Certifying the spin gap of an open chain of 9 sites in the Hubbard model

The nine sites have one orbital each, and the eight bonds are 1–2–…–9. The Hamiltonian is H = −t Σ hᵢⱼ + U Σ nᵢ↑nᵢ↓, where hᵢⱼ = Σσ (c†ᵢσ cⱼσ + h.c.) hops along a bond. Here t = 1 and U = 2, so energies are in units of t.

For nine electrons in this finite lattice model, E(S) is the lowest energy with total spin S. Which spin lies lowest, and by how much?

Bounds are rounded outwards (lower ones down, upper ones up). Gaps and percentages come from the rounded numbers.

The one-electron levels are ±1.902, ±1.618, ±1.176, ±0.618 and 0, so nine free electrons leave an open shell, with one in the orbital at 0. That level is spanned by |1⟩ − |3⟩ + |5⟩ − |7⟩ + |9⟩. Sites 1, 3, 5, 7 and 9 form one sublattice, against four in the other, so Lieb's theorem gives S = 1/2, but not the size of the gap. The table has the first four of the five possible spins.

S | multiplets | free electrons | E(S) ≤ (numerical eigenvector)
1/2 | 8,820 | −10.63 | −6.971
3/2 | 5,760 | −9.39 | −6.125
5/2 | 1,215 | −7.04 | −4.528
7/2 | 80 | −3.80 | −2.401

The trial states suggest Δ = E(3/2) − E(1/2) ≈ 0.846, but a positive lower bound on Δ needs a lower bound on E(3/2) above −6.971. We minimize ⟨H⟩ over moments for which ⟨A†B⟩ is a positive semidefinite matrix, and verify the dual solution in interval arithmetic. The sector enters as ⟨A†Z⟩ = 0 for Z = Σnᵢ − 9 and the total Sᶻ − S and S⁺, which annihilate a multiplet's top state. Moments are averaged over particle–hole conjugation and the symmetry (1↔9, 2↔8, 3↔7, 4↔6). Rung 0 draws A and B from 1, cᵢσ, nᵢ, nᵢ↑nᵢ↓, cᵢ↑cᵢ↓ and the spins Sᵢ, and each later rung adds a family, all together with adjoints, spin-rotated images and i ↔ j.

rung | added | moments | seconds | E(1/2) ≥ | E(3/2) ≥ | Δ ≥ | Δ ≤
0 | – | 166 and 166 | 0.08 | −10.628 | −9.392 | −2.421 | 4.503
1 | nᵢ↓cᵢ↑ on the 9 sites | 222 and 222 | 0.1 | −7.341 | −6.466 | 0.505 | 1.216
2 | Sᶻᵢcⱼ↑ + S⁻ᵢcⱼ↓ on the 8 bonds | 398 and 398 | 0.3 | −7.131 | −6.277 | 0.694 | 1.006
3 | Sᶻᵢcₖ↑ + S⁻ᵢcₖ↓ on the 7 pairs i, k two bonds apart | 636 and 636 | 0.7 | −7.076 | −6.260 | 0.711 | 0.951
4 | nᵢcⱼ↑ on the 8 bonds | 964 and 964 | 2.1 | −7.062 | −6.218 | 0.753 | 0.937
5 | c†ⱼ↓cᵢ↑cᵢ↓ on the 8 bonds | 1376 and 1376 | 4.1 | −7.024 | −6.181 | 0.790 | 0.899
6 | c†ᵢσ cⱼσ′ and cᵢσ cⱼσ′ on the 8 bonds | 1581 and 1581 | 5.7 | −7.022 | −6.178 | 0.793 | 0.897

Rung 1 is the first to prove Δ > 0, and the last bracket is 12% as wide as the expected gap. For the other spins, rung 1 without the condition on S⁺ gives E(S) ≥ −4.869 for all S ≥ 5/2. So the ground state is a doublet, and these bounds put every other spin at least 0.793 higher. The differences of each rung's two lower bounds, 0.875, 0.854, 0.816, 0.844, 0.843 and 0.844 from rung 1 on, are only estimates. At rung 6, a rotation-invariant mixture with only ⟨S²⟩ ≥ 15/4 has 756 moments and gives E(3/2) ≥ −6.800, a loss of 0.622. Keeping Sᶻ = 3/2 but dropping the condition on S⁺ gives −6.178, with no loss at these digits.

Some uncertified moments at rung 6, beside the symmetry-averaged trial states', are:

moment | S = 1/2, optimum | S = 1/2, trial | S = 3/2, optimum | S = 3/2, trial
⟨Sᶻ₁⟩ | 0.141 | 0.141 | 0.326 | 0.333
⟨Sᶻ₂⟩ | −0.039 | −0.047 | 0.035 | 0.020
⟨Sᶻ₃⟩ | 0.130 | 0.143 | 0.166 | 0.170
⟨Sᶻ₄⟩ | −0.046 | −0.058 | 0.188 | 0.201
⟨Sᶻ₅⟩ | 0.129 | 0.145 | 0.070 | 0.053
⟨h₁₂⟩ | 1.488 | 1.522 | 1.035 | 1.047
⟨h₂₃⟩ | 1.012 | 0.985 | 1.294 | 1.334
⟨h₃₄⟩ | 1.266 | 1.280 | 0.846 | 0.792
⟨h₄₅⟩ | 1.153 | 1.149 | 1.165 | 1.185
electrons per orbital at −1.176 | 1.915 | 1.917 | 1.848 | 1.881
electrons per orbital at −0.618 | 1.828 | 1.855 | 1.092 | 1.051
electrons per orbital at 0.000 | 1.000 | 1.000 | 1.000 | 1.000
electrons per orbital at 0.618 | 0.172 | 0.144 | 0.908 | 0.949
electrons per orbital at 1.176 | 0.085 | 0.083 | 0.152 | 0.119

For other values of U the first rungs give these lower bounds on Δ.

U | E(1/2) ≤ | E(3/2) ≤ | difference | rung 1 | rung 2 | rung 3 | rung 4 | rung 5 | rung 6
−8 | −36.245 | −29.995 | 6.250 | 4.743 | 5.465 | 5.538 | 5.759 | 5.969 | 5.970
−2 | −15.706 | −13.781 | 1.925 | 1.510 | 1.670 | 1.695 | 1.808 | 1.868 | 1.871
1 | −8.610 | −7.592 | 1.018 | 0.890 | 0.957 | 0.965 | 0.987 | 1.002 | 1.003
4 | −4.742 | −4.148 | 0.594 | 0.021 | 0.358 | 0.398 | 0.438 | 0.485 | 0.489
8 | −2.709 | −2.366 | 0.343 | −0.150 | 0.133 | 0.208 | 0.223 | 0.247 | 0.253
16 | −1.412 | −1.232 | 0.180 | −0.097 | 0.046 | 0.111 | 0.114 | 0.119 | 0.124